# Completing a square for each off-diagonal term: one C–O σ bond and two lone pairs of carbamic acid

Carbamic acid (CH₃NO₂, SMILES NC(=O)O, with its heavy atoms numbered from the left). It lies in the xy plane. Bond lengths in Å: C–O4 1.35. We keep 6 electrons in 4 localized RHF/6-31G orbitals, and freeze the other 26. Filled in the mean field: 1 = σ(C–O4), 2 = p(O3), 3 = pz(N). Empty: 4 = σ*(C–O4). Only the repulsion integrals that round to at least 40 millihartree in size are kept, and the mean field of the others is included in h.

H = Σ h_pq E_pq + ½ Σ (pq|rs) (E_pq E_rs − δ_qr E_ps), where E_pq = a†_p↑ a_q↑ + a†_p↓ a_q↓. It is defined by these rounded integrals, in units of 5 millihartree, with h_pq = h_qp and (pq|rs) = (qp|rs) = (rs|pq). Any others are zero.
h11 = −620, h22 = −464, h33 = −433, h44 = −393, h12 = −15, h14 = −19, h24 = −8
(11|11) = 166, (11|22) = 60, (11|33) = 58, (11|44) = 142, (22|22) = 145, (22|33) = 49, (22|44) = 70, (33|33) = 121, (33|44) = 62, (44|44) = 135
(14|14) = 36
(11|14) = −16, (11|24) = 13, (22|14) = 10, (22|24) = −17, (33|14) = 8, (44|24) = 10

Proved bounds are rounded outwards, the gaps between them come from the printed numbers, and a number after “at most” is rounded up. Means, estimates and other approximate numbers below are rounded one at a time, so a list of them can miss its exact total in the last digit, and one that shows as zero may just be small. The bounds and gains that are used to compare choices come from unrounded coefficients, so a proof with rounded ones can differ from them. Choices that are combined are tuned again together, so their gains do not simply add.

The aim is to bound the lowest energy E with three up and three down electrons from below, by using the Cauchy–Schwarz inequality to trade every term that moves electrons for terms that only count them.

## A trial state

H is small enough to diagonalize numerically, so we use the ground state and its energy to choose a short trial state, allowing up to nine configurations and 30 determinants in all. For an upper bound, mix these configurations, where |2220⟩ means a†_1↑ a†_1↓ a†_2↑ a†_2↓ a†_3↑ a†_3↓ acting on the vacuum, and so on:
φ1 = |2220⟩
φ2 = |0222⟩
The determinant |2220⟩ has the energy −2·620 − 2·464 − 2·433 + 166 + 145 + 121 + 4·60 + 4·58 + 4·49 = −1934. By the Slater–Condon rules, the lower triangle of ⟨φi|H + 1934|φj⟩ is
φ1: 0
φ2: 36, 479
Take ψ = 50 φ1 − 4 φ2. Then ⟨ψ|H + 1934|ψ⟩ = −6736 and ⟨ψ|ψ⟩ = 2516, so E ≤ −1934 − 6736/2516 ≤ −1936.67.

## The terms to pay for

Write a1 = a_1↑ and b1 = a_1↓, x1 = a1†a1 and y1 = b1†b1 for their occupations, x1′ = 1 − x1, and so on. Let D be the part of H that is diagonal in these occupations. The ground state can be taken even or odd under reversing all spins. Then a term and its mirror image have the same mean, so we add their coefficients, and we average over each determinant and its mirror image. Measured from −1934, D has the values
|2220⟩ 0, |2↑2↓⟩ 150, |22↑↓⟩ 155, |↑22↓⟩ 231, |2↑↓2⟩ 357, |↑↓22⟩ 364, |↑2↓2⟩ 375, |2022⟩ 440, |2202⟩ 442, |0222⟩ 479

The amplitude of a single hop can depend on the other occupations. Wherever the hop can act, we can rewrite it by using x + x′ = 1 and the fixed numbers of electrons: the x′ add up to 1 and the y′ add up to 1. We choose the form whose pieces will be cheapest, which usually means factors that are rarely 1 in ψ:
a2†a1: −30 becomes −30 y1′ − 30 y1
a4†a1: −38 − 32 y1 + 20 x2 + 20 y2 + 16 x3 + 16 y3 becomes 34 y1′ − 18 y2′ − 14 y3′ + 2 y4′
a4†a2: −16 + 26 x1 + 26 y1 − 34 y2 + 20 y4 becomes −4 y1′ + 56 y2′ + 22 y3′ + 2 y4′

The rest of H is then Σ t (X + X†), with these terms.

| term | X | t | 2t ⟨X⟩ in ψ |
| --- | --- | --- | --- |
| 1 | a1†b4†b1a4 | 36 | 0.00 |
| 2 | a4†b4†b1a1 | 36 | −5.72 |
| 3 | y1a2†a1 | −30 | 0.00 |
| 4 | y1′a2†a1 | −30 | 0.00 |
| 5 | y1′a4†a1 | 34 | 0.00 |
| 6 | y2′a4†a1 | −18 | 0.00 |
| 7 | y3′a4†a1 | −14 | 0.00 |
| 8 | y4′a4†a1 | 2 | 0.00 |
| 9 | y1′a4†a2 | −4 | 0.00 |
| 10 | y2′a4†a2 | 56 | 0.00 |
| 11 | y3′a4†a2 | 22 | 0.00 |
| 12 | y4′a4†a2 | 2 | 0.00 |

## Choosing how to factor each term

If X = ±A†B, and α and β are positive with αβ ≥ t², then
α A†A + β B†B + t (X + X†) = (αA ± tB)†(αA ± tB)/α + (β − t²/α) B†B ≥ 0.
So the term can be traded for −α A†A − β B†B, which is diagonal. In a state where these two have the means p and q, the best ratio is α/β = q/p, and the trade costs 2|t| √(pq). We want the factoring with the smallest pq, among those with at most two fermion operators in each factor. To estimate p and q, use ψ, adding 0.001 to the probability of every determinant, without normalizing again, so that none is free.

Term 1, a1†b4†b1a4:
(b4a1)†(b1a4): ⟨x1y4⟩ ≈ 0.009 and ⟨x4y1⟩ ≈ 0.009, which costs about 0.65
−(b1†a1)†(b4†a4): ⟨x1y1′⟩ ≈ 0.003 and ⟨x4y4′⟩ ≈ 0.003, which costs about 0.22
(a4†a1)†(b4†b1): ⟨x1x4′⟩ ≈ 0.9976 and ⟨y1y4′⟩ ≈ 0.9976, which costs about 71.83
(b1†b4)†(a1†a4): ⟨y1′y4⟩ ≈ 0.0104 and ⟨x1′x4⟩ ≈ 0.0104, which costs about 0.75
−(a4†b4)†(a1†b1): ⟨x4′y4⟩ ≈ 0.003 and ⟨x1′y1⟩ ≈ 0.003, which costs about 0.22
(a4†b1†)†(a1†b4†): ⟨x4′y1′⟩ ≈ 0.001 and ⟨x1′y4′⟩ ≈ 0.001, which costs about 0.07
Take (a4†b1†)†(a1†b4†).

Term 2, a4†b4†b1a1:
(b4a4)†(b1a1): ⟨x4y4⟩ ≈ 0.015359 and ⟨x1y1⟩ ≈ 1.002641, which costs about 8.93
−(b1†a4)†(b4†a1): ⟨x4y1′⟩ ≈ 0.00936 and ⟨x1y4′⟩ ≈ 0.99664, which costs about 6.95
(a1†a4)†(b4†b1): ⟨x1′x4⟩ ≈ 0.01036 and ⟨y1y4′⟩ ≈ 0.99764, which costs about 7.32
(b1†b4)†(a4†a1): ⟨y1′y4⟩ ≈ 0.01036 and ⟨x1x4′⟩ ≈ 0.99764, which costs about 7.32
−(a1†b4)†(a4†b1): ⟨x1′y4⟩ ≈ 0.00936 and ⟨x4′y1⟩ ≈ 0.99664, which costs about 6.95
(a1†b1†)†(a4†b4†): ⟨x1′y1′⟩ ≈ 0.00736 and ⟨x4′y4′⟩ ≈ 0.99464, which costs about 6.16
Take (a1†b1†)†(a4†b4†).

Term 5, y1′a4†a1:
(b1†a4)†(b1†a1): ⟨x4y1′⟩ ≈ 0.0094 and ⟨x1y1′⟩ ≈ 0.0030, which costs about 0.36
−(a1†b1†)†(a4†b1†): ⟨x1′y1′⟩ ≈ 0.007 and ⟨x4′y1′⟩ ≈ 0.001, which costs about 0.18
(y1′)†(a4†a1): ⟨y1′⟩ ≈ 0.01036 and ⟨x1x4′⟩ ≈ 0.99764, which costs about 6.91
(a1†a4)†(y1′): ⟨x1′x4⟩ ≈ 0.01036 and ⟨y1′⟩ ≈ 0.01036, which costs about 0.70
Take −(a1†b1†)†(a4†b1†).

Term 11, y3′a4†a2:
(b3†a4)†(b3†a2): ⟨x4y3′⟩ ≈ 0.003 and ⟨x2y3′⟩ ≈ 0.003, which costs about 0.13
−(a2†b3†)†(a4†b3†): ⟨x2′y3′⟩ ≈ 0.001 and ⟨x4′y3′⟩ ≈ 0.001, which costs about 0.04
(y3′)†(a4†a2): ⟨y3′⟩ ≈ 0.004 and ⟨x2x4′⟩ ≈ 0.998, which costs about 2.78
(a2†a4)†(y3′): ⟨x2′x4⟩ ≈ 0.004 and ⟨y3′⟩ ≈ 0.004, which costs about 0.18
Take −(a2†b3†)†(a4†b3†).

## Balancing the squares

Factor the other terms by the same rule. The bound will be the lowest value of what is left of D, so no determinant may be lowered too far. Each proof is tuned with a small margin for rounding and a slight preference for small α and β, which can lower its bound a little. With the ratios that suit ψ, |2220⟩ would be left at about −3.2. Shifting the ratios numerically, to make the lowest value as high as possible, gives these.

| term | t | X | α A†A | β B†B | slack in ψ |
| --- | --- | --- | --- | --- | --- |
| 1 | 36 | (a4†b1†)†(a1†b4†) | 36 x4′y1′ | 36 x1′y4′ | 0.00 |
| 2 | 36 | (a1†b1†)†(a4†b4†) | 470 x1′y1′ | 2.76 x4′y4′ | 0.01 |
| 3 | −30 | −(a1†b1)†(a2†b1) | 24.53 x1′y1 | 36.7 x2′y1 | 0.00 |
| 4 | −30 | −(a1†b1†)†(a2†b1†) | 3.95 x1′y1′ | 228 x2′y1′ | 0.03 |
| 5 | 34 | −(a1†b1†)†(a4†b1†) | 5.59 x1′y1′ | 207 x4′y1′ | 0.04 |
| 6 | −18 | −(a1†b2†)†(a4†b2†) | 18.3 x1′y2′ | 17.71 x4′y2′ | 0.00 |
| 7 | −14 | −(a1†b3†)†(a4†b3†) | 14 x1′y3′ | 14 x4′y3′ | 0.00 |
| 8 | 2 | −(a1†b4†)†(a4†b4†) | 159 x1′y4′ | 0.03 x4′y4′ | 0.03 |
| 9 | −4 | −(a2†b1†)†(a4†b1†) | 5 x2′y1′ | 3.2 x4′y1′ | 0.00 |
| 10 | 56 | −(a2†b2†)†(a4†b2†) | 57.1 x2′y2′ | 54.93 x4′y2′ | 0.00 |
| 11 | 22 | −(a2†b3†)†(a4†b3†) | 22 x2′y3′ | 22 x4′y3′ | 0.00 |
| 12 | 2 | −(a2†b4†)†(a4†b4†) | 195 x2′y4′ | 0.03 x4′y4′ | 0.03 |

What is left of D is
|2220⟩ −2.82, |2↑2↓⟩ −2.17, |22↑↓⟩ 137, |↑22↓⟩ −1.865, |2↑↓2⟩ 327.65, |↑↓22⟩ 226.085, |↑2↓2⟩ 355.735, |2022⟩ 346.2, |2202⟩ 442, |0222⟩ −0.54
Its lowest value gives E ≥ −1934 − 2.82 = −1936.82. That is at most 0.15 below the upper bound. The slacks in the table account for 0.14, and determinants that are left above the lowest for 0.01.

## Looking for better squares

No ratios can do much better with these squares, because they can't rule out a mixture of determinants with about these probabilities, each including its mirror image, in which the terms lower the energy by as much as the squares allow:
|2220⟩ 0.994, |2↑2↓⟩ 0.00013, |↑22↓⟩ 0.00030, |↑↓22⟩ 0.000024, |2022⟩ 0.0000013, |0222⟩ 0.0057
These are rounded, and any under 0.000001 are left out, so they may not add up to exactly 1.

A new square can help only if it rules that mixture out.
- Another factoring can help only if its pq is smaller for the mixture.
- Putting 1 = a†a + aa† between A† and B, for any spin orbital, gives factors with one more fermion operator, which lower fewer determinants.
- A square of two products lets its term lower the energy, whatever its sign in ψ. If the term doesn't really lower the energy, add a third product that cancels the other two on ψ. Its cross terms change other terms' coefficients.

For each term, we scan all the other factorings, and all the ways to insert 1 just once in its present factoring, to find which cost least for the mixture. We also scan the terms' factors for a third product that cancels well. The candidates are the most promising few of each kind, judged by their costs and by the terms' signs in ψ.

With the best unrounded ratios, the squares so far give about −1936.77. Here are the candidates that the scan picks, with costs from the unrounded probabilities, and each with the rise from that when all the ratios are balanced again (computed, not proved).
1. Insert y2 + y2′ in term 3, for −(a1†b2b1)†(a2†b2b1) − (a1†b2†b1)†(a2†b2†b1). Its cost for the mixture goes from 0.01 to 0.01. Rise: 0.00.
2. Square a1†b1† − a4†b1† + 0.08 a4†b4† for term 5. That term's full cost for the mixture is 0.06, and it contributes 0.00 in ψ. Rise: 0.05.
3. Factor some of term 7 as (b3†a4)†(b3†a1). Its cost for the mixture goes from 0.00 to 0.00. Rise: 0.00.
4. Factor some of term 11 as (b3†a4)†(b3†a2). Its cost for the mixture goes from 0.00 to 0.00. Rise: 0.00.
We add them in turn, largest rise first, and keep up to four that each gain more than 0.03 plus 6% of the gap to the upper bound, both alone and on top of those already kept. If together they close less than 15% of that gap, we keep none.
Take candidate 2, for a bound of about −1936.72.

We scan again, and try three candidates, but none raises the bound by as much as 0.01 (computed, not proved).

## The improved proof

With |A|² = A†A, subtract
25|a1†b1† − a4†b1† + 0.08 a4†b4†|², which takes 25 x1′y1′ + 25 x4′y1′ + 0.16 x4′y4′ from D
That leaves t = 34 for term 2, t = 9 for term 5 and t = 0 for term 8.

| term | t | X | α A†A | β B†B | slack in ψ |
| --- | --- | --- | --- | --- | --- |
| 1 | 36 | (a4†b1†)†(a1†b4†) | 36 x4′y1′ | 36 x1′y4′ | 0.00 |
| 2 | 34 | (a1†b1†)†(a4†b4†) | 450 x1′y1′ | 2.57 x4′y4′ | 0.01 |
| 3 | −30 | −(a1†b1)†(a2†b1) | 30 x1′y1 | 30 x2′y1 | 0.00 |
| 4 | −30 | −(a1†b1†)†(a2†b1†) | 4 x1′y1′ | 225 x2′y1′ | 0.03 |
| 5 | 9 | −(a1†b1†)†(a4†b1†) | 1.21 x1′y1′ | 67 x4′y1′ | 0.01 |
| 6 | −18 | −(a1†b2†)†(a4†b2†) | 18 x1′y2′ | 18 x4′y2′ | 0.00 |
| 7 | −14 | −(a1†b3†)†(a4†b3†) | 14 x1′y3′ | 14 x4′y3′ | 0.00 |
| 9 | −4 | −(a2†b1†)†(a4†b1†) | 4 x2′y1′ | 4 x4′y1′ | 0.00 |
| 10 | 56 | −(a2†b2†)†(a4†b2†) | 56 x2′y2′ | 56 x4′y2′ | 0.00 |
| 11 | 22 | −(a2†b3†)†(a4†b3†) | 22 x2′y3′ | 22 x4′y3′ | 0.00 |
| 12 | 2 | −(a2†b4†)†(a4†b4†) | 199 x2′y4′ | 0.03 x4′y4′ | 0.03 |

What is left of D is
|2220⟩ −2.76, |2↑2↓⟩ −1.5, |22↑↓⟩ 137, |↑22↓⟩ 132, |2↑↓2⟩ 331, |↑↓22⟩ 225.5, |↑2↓2⟩ 353, |2022⟩ 354, |2202⟩ 442, |0222⟩ −1.21
Its lowest value gives E ≥ −1934 − 2.76 = −1936.76. That is at most 0.09 below the upper bound. The slacks in the table account for 0.08, the squares of three products for 0.00, and determinants that are left above the lowest for 0.01.

## Result

So −1936.76 ≤ E ≤ −1936.67 is proved for this Hamiltonian. The window is 0.09 wide (about 0.45 millihartree), against the 2.67 by which the upper bound lies below the lowest determinant. Diagonalizing in floating point gives E ≈ −1936.71, which isn't part of the proof.

# The same method for 4 electrons in 3 orbitals of dinitrogen tetroxide with its N2–N4 bond stretched to 3.00 Å

Dinitrogen tetroxide (N₂O₄, SMILES O=[N+]([O-])[N+](=O)[O-], with its heavy atoms numbered from the left), with its N2–N4 bond stretched from 1.71 to 3.00 Å. Bond lengths in Å: O1–N2, N2–O3, N4–O5, N4–O6 1.18. We keep 4 electrons in 3 localized RHF/6-31G orbitals, and freeze the other 42. Filled in the mean field: 1 = σ(N2–N4), 2 = p(O1). Empty: 3 = p(O1) − sp(N2) + p(O3) + sp(N4) + p(O5) + p(O6). Only the repulsion integrals that round to at least 30 millihartree in size are kept, and the mean field of the others is included in h.

H = Σ h_pq E_pq + ½ Σ (pq|rs) (E_pq E_rs − δ_qr E_ps), where E_pq = a†_p↑ a_q↑ + a†_p↓ a_q↓. It is defined by these rounded integrals, in units of 5 millihartree, with h_pq = h_qp and (pq|rs) = (qp|rs) = (rs|pq). Any others are zero.
h11 = −370, h22 = −370, h33 = −263, h12 = −20, h13 = 4, h23 = −13
(11|11) = 112, (11|22) = 50, (11|33) = 79, (22|22) = 138, (22|33) = 62, (33|33) = 73
(13|13) = 26, (23|23) = 13
(11|13) = 25, (11|23) = −10, (22|13) = −14, (22|23) = 26
(12|13) = −8

The aim is to bound the lowest energy E with two up and two down electrons from below, by using the Cauchy–Schwarz inequality to trade every term that moves electrons for terms that only count them.

## A trial state

H is small enough to diagonalize numerically, so we use the ground state and its energy to choose a short trial state, allowing up to nine configurations and 30 determinants in all. For an upper bound, mix these configurations, where |↑2↓⟩ means a†_1↑ a†_2↑ a†_2↓ a†_3↓ acting on the vacuum, and so on:
φ1 = |220⟩
φ2 = |022⟩
φ3 = |202⟩
φ4 = |↑2↓⟩ − |↓2↑⟩
φ5 = |↑↓2⟩ − |↓↑2⟩
The determinant |220⟩ has the energy −2·370 − 2·370 + 112 + 138 + 4·50 = −1030. By the Slater–Condon rules, the lower triangle of ⟨φi|H + 1030|φj⟩ is
φ1: 0
φ2: 26, 197
φ3: 13, 0, 213
φ4: 2, −48, 0, 222
φ5: 0, −40, −40, −38, 260
Take ψ = 100 φ1 − 15 φ2 − 7 φ3 − 5 φ4 − 4 φ5. Then ⟨ψ|H + 1030|ψ⟩ = −49488 and ⟨ψ|ψ⟩ = 10356, so E ≤ −1030 − 49488/10356 ≤ −1034.77.

## The terms to pay for

The ground state can be taken even or odd under reversing all spins. Then a term and its mirror image have the same mean, so we add their coefficients, and we average over each determinant and its mirror image. Measured from −1030, D has the values
|220⟩ 0, |2↑↓⟩ 63, |↑2↓⟩ 85, |↑↓2⟩ 130, |022⟩ 197, |202⟩ 213

The amplitude of a single hop can depend on the other occupations. Wherever the hop can act, we can rewrite it by using x + x′ = 1 and the fixed numbers of electrons: the x′ add up to 1 and the y′ add up to 1. We choose the form whose pieces will be cheapest, which usually means factors that are rarely 1 in ψ:
a2†a1: −40 becomes −40 y1′ − 40 y2′ − 40 y3′
a3†a1: 8 + 50 y1 − 28 x2 − 28 y2 becomes −48 y1′ + 30 y2′ + 2 y3′
a3†a2: −26 − 4 x1 − 20 y1 + 52 y2 becomes 22 y1′ − 50 y2′ + 2 y3′

The rest of H is then Σ t (X + X†), with these terms.

| term | X | t | 2t ⟨X⟩ in ψ |
| --- | --- | --- | --- |
| 1 | a1†b3†b1a2 | −16 | −0.06 |
| 2 | a1†b3†b1a3 | 26 | 0.13 |
| 3 | a2†b3†b1a1 | −16 | 0.00 |
| 4 | a2†b3†b2a3 | 13 | 0.00 |
| 5 | a3†b3†b1a1 | 26 | −7.53 |
| 6 | a3†b3†b2a2 | 13 | −1.76 |
| 7 | y1′a2†a1 | −40 | −0.46 |
| 8 | y2′a2†a1 | −40 | −0.22 |
| 9 | y3′a2†a1 | −40 | 0.00 |
| 10 | y1′a3†a1 | −48 | −0.70 |
| 11 | y2′a3†a1 | 30 | 0.00 |
| 12 | y3′a3†a1 | 2 | −0.19 |
| 13 | y1′a3†a2 | 22 | −0.08 |
| 14 | y2′a3†a2 | −50 | 0.00 |
| 15 | y3′a3†a2 | 2 | 0.00 |

## Choosing how to factor each term

Term 2, a1†b3†b1a3:
(b3a1)†(b1a3): ⟨x1y3⟩ ≈ 0.0127 and ⟨x3y1⟩ ≈ 0.0127, which costs about 0.66
−(b1†a1)†(b3†a3): ⟨x1y1′⟩ ≈ 0.0060 and ⟨x3y3′⟩ ≈ 0.0044, which costs about 0.27
(a3†a1)†(b3†b1): ⟨x1x3′⟩ ≈ 0.971 and ⟨y1y3′⟩ ≈ 0.971, which costs about 50.49
(b1†b3)†(a1†a3): ⟨y1′y3⟩ ≈ 0.0287 and ⟨x1′x3⟩ ≈ 0.0287, which costs about 1.49
−(a3†b3)†(a1†b1): ⟨x3′y3⟩ ≈ 0.0044 and ⟨x1′y1⟩ ≈ 0.0060, which costs about 0.27
(a3†b1†)†(a1†b3†): ⟨x3′y1′⟩ ≈ 0.0034 and ⟨x1′y3′⟩ ≈ 0.0034, which costs about 0.18
Take (a3†b1†)†(a1†b3†).

Term 5, a3†b3†b1a1:
(b3a3)†(b1a1): ⟨x3y3⟩ ≈ 0.03355 and ⟨x1y1⟩ ≈ 0.97436, which costs about 9.40
−(b1†a3)†(b3†a1): ⟨x3y1′⟩ ≈ 0.02527 and ⟨x1y3′⟩ ≈ 0.96762, which costs about 8.13
(a1†a3)†(b3†b1): ⟨x1′x3⟩ ≈ 0.0287 and ⟨y1y3′⟩ ≈ 0.9710, which costs about 8.68
(b1†b3)†(a3†a1): ⟨y1′y3⟩ ≈ 0.0287 and ⟨x1x3′⟩ ≈ 0.9710, which costs about 8.68
−(a1†b3)†(a3†b1): ⟨x1′y3⟩ ≈ 0.02527 and ⟨x3′y1⟩ ≈ 0.96762, which costs about 8.13
(a1†b1†)†(a3†b3†): ⟨x1′y1′⟩ ≈ 0.02273 and ⟨x3′y3′⟩ ≈ 0.96662, which costs about 7.71
Take (a1†b1†)†(a3†b3†).

Term 9, y3′a2†a1:
(b3†a2)†(b3†a1): ⟨x2y3′⟩ ≈ 0.97004 and ⟨x1y3′⟩ ≈ 0.96762, which costs about 77.51
−(a1†b3†)†(a2†b3†): ⟨x1′y3′⟩ ≈ 0.0034 and ⟨x2′y3′⟩ ≈ 0.0010, which costs about 0.15
(y3′)†(a2†a1): ⟨y3′⟩ ≈ 0.97104 and ⟨x1x2′⟩ ≈ 0.00928, which costs about 7.59
(a1†a2)†(y3′): ⟨x1′x2⟩ ≈ 0.0287 and ⟨y3′⟩ ≈ 0.9710, which costs about 13.35
Take −(a1†b3†)†(a2†b3†).

Term 10, y1′a3†a1:
(b1†a3)†(b1†a1): ⟨x3y1′⟩ ≈ 0.025 and ⟨x1y1′⟩ ≈ 0.006, which costs about 1.18
−(a1†b1†)†(a3†b1†): ⟨x1′y1′⟩ ≈ 0.02273 and ⟨x3′y1′⟩ ≈ 0.00341, which costs about 0.85
(y1′)†(a3†a1): ⟨y1′⟩ ≈ 0.02869 and ⟨x1x3′⟩ ≈ 0.97104, which costs about 16.02
(a1†a3)†(y1′): ⟨x1′x3⟩ ≈ 0.02869 and ⟨y1′⟩ ≈ 0.02869, which costs about 2.75
Take −(a1†b1†)†(a3†b1†).

## Balancing the squares

Factor the other terms by the same rule. With the ratios that suit ψ, |2↑↓⟩ would be left at about −140.0. Shifting the ratios numerically, to make the lowest value as high as possible, gives these.

| term | t | X | α A†A | β B†B | slack in ψ |
| --- | --- | --- | --- | --- | --- |
| 1 | −16 | (a2†b1†)†(a1†b3†) | 30.1 x2′y1′ | 8.51 x1′y3′ | 0.01 |
| 2 | 26 | (a3†b1†)†(a1†b3†) | 26 x3′y1′ | 26 x1′y3′ | 0.25 |
| 3 | −16 | (a1†b1†)†(a2†b3†) | 14.39 x1′y1′ | 17.8 x2′y3′ | 0.31 |
| 4 | 13 | (a3†b2†)†(a2†b3†) | 13 x3′y2′ | 13 x2′y3′ | 0.00 |
| 5 | 26 | (a1†b1†)†(a3†b3†) | 131 x1′y1′ | 5.17 x3′y3′ | 0.31 |
| 6 | 13 | (a2†b2†)†(a3†b3†) | 112 x2′y2′ | 1.51 x3′y3′ | 0.23 |
| 7 | −40 | −(a1†b1†)†(a2†b1†) | 17.84 x1′y1′ | 89.7 x2′y1′ | 0.06 |
| 8 | −40 | −(a1†b2†)†(a2†b2†) | 52.3 x1′y2′ | 30.6 x2′y2′ | 0.01 |
| 9 | −40 | −(a1†b3†)†(a2†b3†) | 42.6 x1′y3′ | 37.56 x2′y3′ | 0.10 |
| 10 | −48 | −(a1†b1†)†(a3†b1†) | 40.28 x1′y1′ | 57.2 x3′y1′ | 0.32 |
| 11 | 30 | −(a1†b2†)†(a3†b2†) | 60.2 x1′y2′ | 14.96 x3′y2′ | 0.09 |
| 12 | 2 | −(a1†b3†)†(a3†b3†) | 12 x1′y3′ | 0.34 x3′y3′ | 0.16 |
| 13 | 22 | −(a2†b1†)†(a3†b1†) | 41.3 x2′y1′ | 11.72 x3′y1′ | 0.01 |
| 14 | −50 | −(a2†b2†)†(a3†b2†) | 76.6 x2′y2′ | 32.64 x3′y2′ | 0.36 |
| 15 | 2 | −(a2†b3†)†(a3†b3†) | 11 x2′y3′ | 0.37 x3′y3′ | 0.36 |

What is left of D is
|220⟩ −7.39, |2↑↓⟩ −6.98, |↑2↓⟩ −7.015, |↑↓2⟩ −6.8, |022⟩ −6.51, |202⟩ −6.2
Its lowest value gives E ≥ −1030 − 7.39 = −1037.39. That is at most 2.62 below the upper bound. The slacks in the table account for 2.58, and determinants that are left above the lowest for 0.03. Rounding accounts for the remaining 0.01.

## Looking for better squares

No ratios can do much better with these squares, because they can't rule out a mixture of determinants with about these probabilities, each including its mirror image, in which the terms lower the energy by as much as the squares allow:
|220⟩ 0.846, |2↑↓⟩ 0.052, |↑2↓⟩ 0.046, |↑↓2⟩ 0.013, |022⟩ 0.033, |202⟩ 0.011
These are rounded, and any under 0.000001 are left out, so they may not add up to exactly 1.

With the best unrounded ratios, the squares so far give about −1037.28. Here are the candidates that the scan picks, with costs from the unrounded probabilities, and each with the rise from that when all the ratios are balanced again (computed, not proved).
1. Square a3†b1† + a1†b3† + 0.67 a1†b1† for term 2. That term's full cost for the mixture is 1.18, and it contributes 0.13 in ψ. Rise: 1.08.
2. Square a1†b3† + a2†b3† + 0.33 a1†b1† for term 9. That term's full cost for the mixture is 1.94, and it contributes 0.00 in ψ. Rise: 0.00.
3. Factor some of term 12 as (b3†a3)†(b3†a1). Its cost for the mixture goes from 0.56 to 0.82. Rise: 0.00.
4. Square a2†b2† + a3†b2† + 1.8 a1†b2† for term 14. That term's full cost for the mixture is 1.70, and it contributes 0.00 in ψ. Rise: 0.00.
5. Factor some of term 15 as (a2†a3)†(y3′). Its cost for the mixture goes from 0.59 to 0.79. Rise: 0.00.
Take candidate 1, for a bound of about −1036.20.

We scan again, and try five candidates, but none raises the bound by as much as 0.01 (computed, not proved).

## The improved proof

With |A|² = A†A, subtract
26|a3†b1† + a1†b3† + 0.67 a1†b1†|², which takes 26 x3′y1′ + 26 x1′y3′ + 11.6714 x1′y1′ from D
That leaves t = 0 for term 2 and t = −13.16 for term 10.

| term | t | X | α A†A | β B†B | slack in ψ |
| --- | --- | --- | --- | --- | --- |
| 1 | −16 | (a2†b1†)†(a1†b3†) | 22.2 x2′y1′ | 11.54 x1′y3′ | 0.00 |
| 3 | −16 | (a1†b1†)†(a2†b3†) | 13.41 x1′y1′ | 19.1 x2′y3′ | 0.29 |
| 4 | 13 | (a3†b2†)†(a2†b3†) | 13 x3′y2′ | 13 x2′y3′ | 0.00 |
| 5 | 26 | (a1†b1†)†(a3†b3†) | 153 x1′y1′ | 4.42 x3′y3′ | 0.06 |
| 6 | 13 | (a2†b2†)†(a3†b3†) | 124 x2′y2′ | 1.37 x3′y3′ | 0.15 |
| 7 | −40 | −(a1†b1†)†(a2†b1†) | 16.43 x1′y1′ | 97.4 x2′y1′ | 0.04 |
| 8 | −40 | −(a1†b2†)†(a2†b2†) | 60.2 x1′y2′ | 26.58 x2′y2′ | 0.00 |
| 9 | −40 | −(a1†b3†)†(a2†b3†) | 58.7 x1′y3′ | 27.26 x2′y3′ | 0.14 |
| 10 | −13.16 | −(a1†b1†)†(a3†b1†) | 7.53 x1′y1′ | 23 x3′y1′ | 0.03 |
| 11 | 30 | −(a1†b2†)†(a3†b2†) | 61.1 x1′y2′ | 14.73 x3′y2′ | 0.09 |
| 12 | 2 | −(a1†b3†)†(a3†b3†) | 20 x1′y3′ | 0.2 x3′y3′ | 0.05 |
| 13 | 22 | −(a2†b1†)†(a3†b1†) | 30.5 x2′y1′ | 15.87 x3′y1′ | 0.00 |
| 14 | −50 | −(a2†b2†)†(a3†b2†) | 67.7 x2′y2′ | 36.93 x3′y2′ | 0.32 |
| 15 | 2 | −(a2†b3†)†(a3†b3†) | 14 x2′y3′ | 0.29 x3′y3′ | 0.28 |

What is left of D is
|220⟩ −6.28, |2↑↓⟩ −6.01, |↑2↓⟩ −5.555, |↑↓2⟩ −5.7, |022⟩ −5.0414, |202⟩ −5.28
Its lowest value gives E ≥ −1030 − 6.28 = −1036.28. That is at most 1.51 below the upper bound. The slacks in the table account for 1.45, the squares of three products for 0.00, and determinants that are left above the lowest for 0.04. Rounding accounts for the remaining 0.02.

## Result

So −1036.28 ≤ E ≤ −1034.77 is proved for this Hamiltonian. The window is 1.51 wide (about 7.6 millihartree), against the 4.77 by which the upper bound lies below the lowest determinant. Diagonalizing in floating point gives E ≈ −1034.82, which isn't part of the proof.